The 2pπ level of NeH¹⁰⁺ at R = 1.2 bohr

An electron in ℝ³ has H = −½Δ − 10/r_A − 1/r_B in atomic units, with A and B fixed 1.2 apart. In ξ = (r_A+r_B)/1.2 and η = (r_B−r_A)/1.2, 2pπ has axial angular momentum m = 1, no node in ξ and no node in η. We enclose the 2pπ eigenvalue E.

Bounds are rounded outwards (lower ones down, upper ones up). Gaps and percentages come from the printed numbers, unless stated otherwise.

At R = 0 the level is the 2p state of charge 11, at −121/8. At large R, 2pπ becomes A's n = 2 parabolic state with n₁ = 0, n₂ = 0, at −25/2. The multipole series −25/2 − 1/R + 3/(50R³) estimates −13.2986, without proof.

With E = −(25/18)p², 2r_Ar_B(H−E) splits into
X = −∂(ξ²−1)∂ + 1/(ξ²−1) + p²(ξ²−1) − 13.2ξ on ξ > 1 and Y = −∂(1−η²)∂ + 1/(1−η²) + p²(1−η²) − 10.8η on |η| < 1.
Let α be X's lowest eigenvalue, and β Y's lowest. Both grow with p, and they cancel at the p of 2pπ. So any p and λ with α ≥ λ ≥ −β prove E ≥ −(25/18)p², and the reverse inequalities prove the reverse.

For a lower bound take p = 3.1 and λ = −3.1, and put ν = 13.2/2p = 66/31 and x = 6.2(ξ−1). Expand in Laguerre functions, f = √x e^(−x/2) Σ cₖLₖ⁽¹⁾(x), whose squared norms go as the binomials C(k+1,1). X is the diagonal 12.4(k+1) − ν(ν−1) − 13.2, plus D†D with D = x d/dx + x/2 − 35/31, minus 3.1/(x+12.4). D†D is a sum of squares that link neighbouring k. The last term is −1/4 plus more squares, since f²x/(x+12.4) is the minimum of (f−d)² + xd²/12.4 over a second series d with coefficients dₖ. Dropping the squares that reach k ≥ 2 can only lower X + 3.1. It leaves a diagonal tail ≥ 24.4 and this form, exact in the proof and rounded here:
−0.3537c₀² + 24.09c₁² + (0.6290c₀ + 2c₁)² + 0.25(c₀ − d₀)² + 0.5(c₁ − d₁)² + 0.04032(d₀ − d₁)².
Gaussian elimination, here and below on the exact form, gives the pivots 0.290 (d₀), 0.0767 (c₀), 0.519 (d₁), 7.94 (c₁). Each negative one counts an eigenvalue under λ, and with no negative pivot, α ≥ −3.1.

On series Σ (2l+1)uₗPₗ⁽¹⁾(η) of associated Legendre functions, Y − 3.1 has the form Σ C(l+1,2)[(2l+1)(l²+l−13.9)uₗ² + 10.8(l+2)(uₗ−uₗ₊₁)² + 9.61(l+2)(l+3)(uₗ−uₗ₊₂)²/(2l+3)]. Dropping the squares that reach l ≥ 7 leaves a tail ≥ 42.1 and this symmetric 6×6 band matrix:
l | diagonal | to l+1 | to l+2 | pivot
1 | 19.76 | −32.4 | −23.06 | 19.8
2 | 125.9 | −129.6 | −82.37 | 72.8
3 | 589.1 | −324 | −192.2 | 177
4 | 1970 | −648 | −366.9 | 387
5 | 4631 | −1134 | – | 662
6 | 9172 | – | – | 980
With no negative pivot, β ≥ 3.1 and E ≥ −(25/18)(3.1)² ≥ −13.348.

For an upper bound keep every square, but set the coefficients with k ≥ 2 or l ≥ 7 to zero, which can only raise α and β. At p = 3.09, λ = −3.1 and ν = 220/103, X + 3.1 gives
−0.4162c₀² + 23.89c₁² + (0.6359c₀ + 2c₁)² + 2(−0.3641c₁)² + 0.25(c₀ − d₀)² + 0.5(c₁ − d₁)² + 0.04045(d₀ − d₁)² + 0.1214d₁²,
which is about −0.52 at (d₀, c₀, d₁, c₁) = (11, 13, 0, −1), so α < −3.1. Y − 3.1 gives Σ C(l+1,2)[(2l+1)(l²+l−13.9)uₗ² + 10.8(l+2)(uₗ−uₗ₊₁)² + 9.5481(l+2)(l+3)(uₗ−uₗ₊₂)²/(2l+3)], which is about −6586 at (u₁, u₂, u₃, u₄, u₅, u₆) = (500, 240, 90, 27, 7, 1). So β < 3.1 and E < −13.261.

Keeping N Laguerre and L Legendre terms, and tuning p, gives these bounds on E. The spreads are the distances between the two bounds on α, and on β, at the true p.
N | L | α spread | β spread | lower | upper | gap/(−E) | time
0 | 0 | – | – | −43.8 | none | – | 6 ms
2 | 2 | 0.0006 | 11 | −33.3 | −11.1 | 167% | 8 ms
2 | 4 | 0.0006 | 2 | −15.4 | −13.1 | 17% | 6 ms
2 | 6 | 0.0006 | 0.02 | −13.324 | −13.300 | 0.18% | 7 ms
2 | 8 | 0.0006 | 8×10⁻⁵ | −13.30216 | −13.30148 | 0.0051% | 7 ms
3 | 10 | 6×10⁻⁶ | 1×10⁻⁷ | −13.3015974 | −13.3015908 | 5.0×10⁻⁵% | 8 ms
4 | 10 | 2×10⁻⁷ | 1×10⁻⁷ | −13.30159236 | −13.30159210 | 2.0×10⁻⁶% | 8 ms
The first row, with no squares, solves 4p + 6.6/p − 43.56/p² = 22.25. With long cuts but one whole group of squares omitted, the bound is −23.3 without p²(1−η²) (75% too low), −18.0 without 10.8(1−η) (35% too low), −13.63 without D†D (2.5% too low) and −13.338 without the differences of the dₖ (0.27% too low). The estimate −13.2986 was 0.022% too high.

Uncertified, the eigenfunctions of X and Y for 2pπ have ⟨ξ⟩ = 1.352, ⟨ξ²⟩ = 1.890, ⟨η⟩ = 0.695 and ⟨η²⟩ = 0.528. So ⟨1/r_A⟩ = (5/3)(1.352 + 0.695)/(1.890 − 0.528) = 2.50, ⟨1/r_B⟩ = (5/3)(1.352 − 0.695)/(1.890 − 0.528) = 0.804. Their unrounded values give ⟨−½Δ⟩ = 12.6 and, by the virial theorem, dE/dR = 0.62.

Stretching NeH¹⁰⁺ in 2pπ, cuts that reach a gap of 0.01% before rounding give:
R | p | N | L | E
0.6 | 1.6 | 3 | 6 | [−13.929, −13.928]
1.2 | 3.1 | 2 | 8 | [−13.303, −13.301]
2 | 5.1 | 2 | 9 | [−12.994, −12.992]
3 | 7.6 | 2 | 11 | [−12.832, −12.831]
5 | 13 | 2 | 14 | [−12.701, −12.699]
10 | 25 | 2 | 20 | [−12.601, −12.599]